A band-filling lower bound for the Kondo lattice model on the lattice of corner-sharing octahedra at n = 1

Spin-½ electrons move on an infinite three-dimensional lattice with sites A, B and C in each cell. Each site i also has a localized spin ½, labelled i′. Each cell's bonds, with the far end's cell offset in brackets, are A–B, A–C, B–C, A–B(1,0,0), A–C(1,0,0), B–A(0,1,0), B–C(0,1,0), C–A(0,0,1), C–B(0,0,1), A–C(1,0,−1), A–B(1,−1,0), B–C(0,1,−1). Each site has eight bonds.

  H = −Σ_bonds t T_ij + Σ_sites J_K S_i·S_i′,

with T_ij = Σ_σ (c†_iσ c_jσ + h.c.), n_i = n_i↑ + n_i↓ and S_i the spin at i. Here t = 1 and J_K = 2. There is n = 1 electron per site, and e is the ground-state energy per site. How well does Pauli's principle for composite fermions bound e?

Bounds are rounded outwards (lower ones down, upper ones up). Gaps and percentages come from the printed numbers.

All sites are equivalent, so a ground state averaged over lattice symmetries and spin rotations has ⟨n_iσ⟩ = 1/2. Let F_i = (S_i′·σ)c_i, with σ the Pauli matrices, and y = S_i·S_i′. Summed over spin, c†F = 2y and F†F = (3/4)n_i − 2y. The mean anticommutators are 1 for c and 3/4 − 2⟨y⟩ for F, with no cross term, and ⟨y⟩ ≥ −3/4 makes the latter at most 9/4. For any μ and λ, H − (μ − 3λ/4)N is a quadratic form in (c, F), and each level ε of the hopping matrix gives it the block [[ε − μ, 0.5 + λ/2], [0.5 + λ/2, λ]]. Since 0 ≤ A†A ≤ {A, A†} for any sum A of these operators, the matching block of occupations lies between 0 and diag(1, 9/4). Its least energy f is the sum of the negative eigenvalues of that diagonal matrix times the form's block. They solve E² − τE + D = 0, with τ the product's trace and D its determinant. With both spins,
  e ≥ μ − 0.75λ + 2 avg f(ε),
where avg is the mean over the levels.

At wave vector k the levels solve ε³ − (12 + 8 cos k₁ + 8 cos k₂ + 8 cos k₃ + 2 cos(k₁ + k₂) + 2 cos(k₁ + k₃) + 2 cos(k₁ − k₃) + 2 cos(k₁ − k₂) + 2 cos(k₂ + k₃) + 2 cos(k₂ − k₃))ε + 16 + 16 cos k₁ + 16 cos k₂ + 16 cos k₃ + 8 cos(k₁ + k₂) + 8 cos(k₁ + k₃) + 8 cos(k₁ − k₃) + 8 cos(k₁ − k₂) + 8 cos(k₂ + k₃) + 8 cos(k₂ − k₃) + 4 cos(k₁ + k₂ + k₃) + 4 cos(k₁ + k₂ − k₃) + 4 cos(k₁ − k₂ + k₃) + 4 cos(k₁ − k₂ − k₃) = 0. Let w sum the products of t over the walks of j steps from A to each site. By j:
    1: 1 on B(0,−1,0), C(0,0,−1), B, C, B(1,−1,0), C(1,0,−1), B(1,0,0), C(1,0,0). Σw² = 8.
    2: 8 on A; 4 on A(−1,0,0), A(1,0,0); 2 on 12 sites; 1 on 24 sites. Σw² = 168.
    3: 21 on 8 sites; 16 on A; 8 on 6 sites; 6 on 16 sites; 5 on 16 sites; 4 on 12 sites; 2 on 8 sites; 1 on 40 sites. Σw² = 5408.
    4: 168 on A; 104 on A(−1,0,0), A(1,0,0); 90 on 8 sites; 76 on 4 sites; 51 on 16 sites; 46 on 8 sites; 28 on 4 sites; 24 on 16 sites; 20 on A(−2,0,0), A(2,0,0); 16 on 8 sites; 13 on 32 sites; 10 on 4 sites; 8 on 8 sites; 6 on 32 sites; 3 on 16 sites; 2 on 16 sites; 1 on 56 sites. Σw² = 219240.
    5: 720 on A; 676 on 8 sites; 456 on A(−1,0,0), A(1,0,0); 432 on 4 sites; 344 on 16 sites; 272 on 8 sites; 256 on 4 sites; 252 on 16 sites; 160 on 8 sites; 118 on 32 sites; 96 on A(−2,0,0), A(2,0,0); 89 on 8 sites; 72 on 4 sites; 56 on 24 sites; 44 on 8 sites; 40 on 8 sites; 36 on 16 sites; 32 on 8 sites; 28 on 16 sites; 24 on 16 sites; 17 on 32 sites; 10 on 32 sites; 9 on 16 sites; 8 on 8 sites; 4 on 36 sites; 2 on 40 sites; 1 on 40 sites. Σw² = 10022208.
The moment M_j = avg ε^j is (−1)^j w at the start, and M_2j = Σw². These and longer walks give M_1 = 0, M_2 = 8, M_3 = −16, M_4 = 168, M_5 = −720, M_6 = 5408, M_7 = −31360 and M_8 = 219240.

A site's |t| add up to 8, so x = ε/8 lies in [−1, 1], and any polynomial p(x) ≤ f there gives a bound. It suffices that p ≤ 0, p ≤ τ and p² − τp + D ≥ 0, which exact root isolation confirms. The mean of x^j is M_j/8^j, shown rounded where it is long.
  μ = −0.2, λ = 0.1: τ = ε + 0.425, D = 0.225ε − 0.635625, p = −5.193x² + 4.027x − 0.781, and −0.275 + 2(−0.781 − 5.193 × 0.125) gives e ≥ −3.1353.
  μ = 0.5, λ = 0.2: τ = ε − 0.05, D = 0.45ε − 1.035, p = −2.596x⁴ − 6.101x³ − 5.315x² + 5.749x − 1.069, and 0.35 + 2(−1.069 − 5.315 × 0.125 − 6.101 × (−0.031250) − 2.596 × 21/512) gives e ≥ −2.9484.
  μ = 0.2, λ = 0.1: τ = ε + 0.025, D = 0.225ε − 0.725625, p = −5.099x⁶ + 1.417x⁵ + 8.213x⁴ − 1.786x³ − 7.034x² + 4.759x − 0.888, and 0.125 + 2(−0.888 − 7.034 × 0.125 − 1.786 × (−0.031250) + 8.213 × 21/512 + 1.417 × (−0.021973) − 5.099 × 0.020630) gives e ≥ −2.8969.
For the last, with each entry rounded from its exact value:
ε | τ | D | roots | f | p
−8 | −7.975 | −2.526 | −8.280, 0.305 | −8.280 | −9.198
−6 | −5.975 | −2.076 | −6.304, 0.329 | −6.304 | −6.306
−4 | −3.975 | −1.626 | −4.349, 0.374 | −4.349 | −4.413
−2 | −1.975 | −1.176 | −2.454, 0.479 | −2.454 | −2.460
0 | 0.025 | −0.726 | −0.839, 0.864 | −0.839 | −0.888
2 | 2.025 | −0.276 | −0.128, 2.153 | −0.128 | −0.134
4 | 4.025 | 0.174 | 0.044, 3.981 | 0 | −0.012
6 | 6.025 | 0.624 | 0.105, 5.920 | 0 | −0.001
8 | 8.025 | 1.074 | 0.136, 7.889 | 0 | −0.418

Upper bounds come from trial states. Uncorrelated sites, filled at random so as to minimize just the on-site terms, have energy −1.5. A Fermi sea among frozen local spins (a net spin of 0.02 per site) gives e ≤ −2.2706. Separate rods holding 1/2 of the bonds, in matrix-product states of bond dimension 50, give e ≤ −2.0968. A gap is the distance from a lower bound to −2.2706, relative to the energy −1.5 + 2.2706 = 0.7706 gained over the uncorrelated sites.

Higher degrees use longer walks:
highest degree allowed | μ | λ | lower bound | gap | seconds
2 | −0.2 | 0.1 | −3.1353 | 112% | 0.2
4 | 0.5 | 0.2 | −2.9484 | 88% | 0.2
6 | 0.2 | 0.1 | −2.8969 | 81% | 0.2
8 | 0.3 | 0.1 | −2.8404 | 74% | 0.3
12 | 0.28 | 0.1 | −2.8327 | 73% | 0.5
16 | 0.27 | 0.11 | −2.8299 | 73% | 0.6
24 | 0.28 | 0.11 | −2.8294 | 73% | 2

Bounding the two parts of H separately gives −2.2479 for the free band (at degree 24) and −1.5 for the on-site term, or −3.7479 together, a gap of 192%. The table's last row closes 62% of that. With λ = 0, which leaves out the identity for F†F, degree 24 gives −2.8764 in place of −2.8294.

Anderson's bound instead spreads one cell of H − μN over equivalent terms of an operator h on the sites A011 B101 C110 A111, numbered from 1, and takes its lowest level over all particle numbers. Sites are named by position, so B100 is site B of cell (1,0,0). The best weights, at μ = 1.08, round to
  h = −9.01(T_12 + T_13 + T_24 + T_34)/4 − 2.99 T_23 + 0.28(S_1·S_1′ + S_4·S_4′)/2 + 5.72(S_2·S_2′ + S_3·S_3′)/2 − 0.13(n_1 + n_4)/2 − 3.11(n_2 + n_3)/2.
With 0, 1, 2, … electrons the lowest levels are about 0.00, −8.53, −15.02, −15.154, −15.180, −15.153, −13.45, −10.01, −6.48. The proved minimum gives e ≥ [−15.1803 + 1.08 × 3]/3 = −3.9801.
Below, n varies, and new upper bounds are from mean-field states.
n | separate parts | degree 24 | cluster | upper bound
1/4 | −1.7180 | −1.4716 | −2.2097 | −1.3477
1/2 | −2.8437 | −2.3052 | −4.0407 | −2.0984
3/4 | −3.4363 | −2.7103 | −4.1430 | −2.3472
1 | −3.7479 | −2.8294 | −3.9801 | −2.2706
The cluster never beats the degree-24 bound here.

Result: −2.8294 ≤ e ≤ −2.2706, a gap of 73%. The lower bound comes from band filling at degree 24, by a separate certificate that is not shown.